Quantum Max Cut on a graph with 6 vertices and 7 edges, with weights

On 6 qubits, hᵢⱼ = (1 − SWAPᵢⱼ)/2 projects on a singlet. Bound the top eigenvalue λ of Σ w hᵢⱼ over the 7 edges:
w = 3 on 2–3, 3–4, 4–6, 5–6
w = 2 on 4–5
w = 1 on 1–2, 2–6

Bounds are rounded outwards (lower ones down, upper ones up). Percentages come from the printed bounds, and the share of λ that the matching achieves is rounded down.

Any state's score bounds λ from below. A maximum cut, {1,3,6} | {2,4,5}, misses 4–5, and scores 14/2 as a product state. Singlets on the matching 1–2, 3–4, 5–6 leave 1/4 on the other edges, and score 7 + 9/4 = 9.25.

From above, a star of d edges has Σh ≤ (d+1)/2, so the positive parts of 2⟨h⟩ − 1 form a fractional matching. Its dual, yᵢ + yⱼ ≥ w with y = 2 on {3,6} and 1 on {2,4,5} (0 elsewhere), gives λ ≤ (16 + 7)/2 = 11.5.

Squares of Hermitian operators are nonnegative, and expand by h² = h and {hᵢⱼ, hᵢₖ} = (hᵢⱼ + hᵢₖ − hⱼₖ)/2.
  (4 − 3h₁₂ − 2h₂₃ − h₂₆)² = 16 − 10.5h₁₂ − 8h₂₃ − 4.5h₂₆ − 3h₁₃ − 1.5h₁₆ − h₃₆, weight 28
  (9 − 5h₂₃ − 7h₃₄)² = 81 − 47.5h₂₃ − 59.5h₃₄ − 17.5h₂₄, weight 14
  (5 − 4h₃₄ − 3h₄₆)² = 25 − 18h₃₄ − 15h₄₆ − 6h₃₆, weight 3
  (9 − 2h₂₆ − 5h₄₆ − 6h₅₆)² = 81 − 21h₂₆ − 45h₄₆ − 51h₅₆ − 5h₂₄ − 6h₂₅ − 15h₄₅, weight 8
  (3 − 2(h₄₅ + h₄₆ + h₅₆))² = 9 − 6(h₄₅ + h₄₆ + h₅₆), weight 80
The weighted sum is ≥ 0, with constant 28×16 + 14×81 + 3×25 + 8×81 + 80×9 = 3025. Dropping non-edges, each coefficient of −h should reach 296w:
  1–2: 28×10.5 = 294, short by 2
  2–3: 28×8 + 14×47.5 = 889
  2–6: 28×4.5 + 8×21 = 294, short by 2
  3–4: 14×59.5 + 3×18 = 887, short by 1
  4–5: 8×15 + 80×6 = 600
  4–6: 3×15 + 8×45 + 80×6 = 885, short by 3
  5–6: 8×51 + 80×6 = 888
Since h ≤ 1, λ ≤ (3025 + 8)/296 < 10.2467.

Diagonalization certifies 10.01849 ≤ λ ≤ 10.01850. Measured from the lower end, the stars are 15% off and these squares 2.3%. At level k of a hierarchy, a semidefinite program finds the best sum of squares of degree-k polynomials in Paulis or swaps:
  Pauli level 1 (15 moments): λ ≤ 13.0988, 31% off
  swap level 1 (60 moments): λ ≤ 10.01850, <0.001% off
  Pauli level 2 (60 moments): λ ≤ 10.01850, <0.001% off
  swap level 2 (75 moments, 0.3 s): λ ≤ 10.01850, <0.001% off

Total spin 3 scores 0. For each lower total spin S, the top eigenvalue, and its bound from swap level 1 with ⟨hS²⟩ = S(S+1)⟨h⟩ imposed:
  S = 2, irrep [5,1], dimension 6 − 1 = 5: 6.035; bound 6.035
  S = 1, irrep [4,2], dimension 15 − 6 = 9: 9.477; bound 9.486
  S = 0, irrep [3,3], dimension 20 − 15 = 5: 10.018; bound 10.019
Only S = 0 has a bound reaching λ.

By the printed squares alone, the matching achieves 9.25/10.2467 ≥ 90.2% of λ.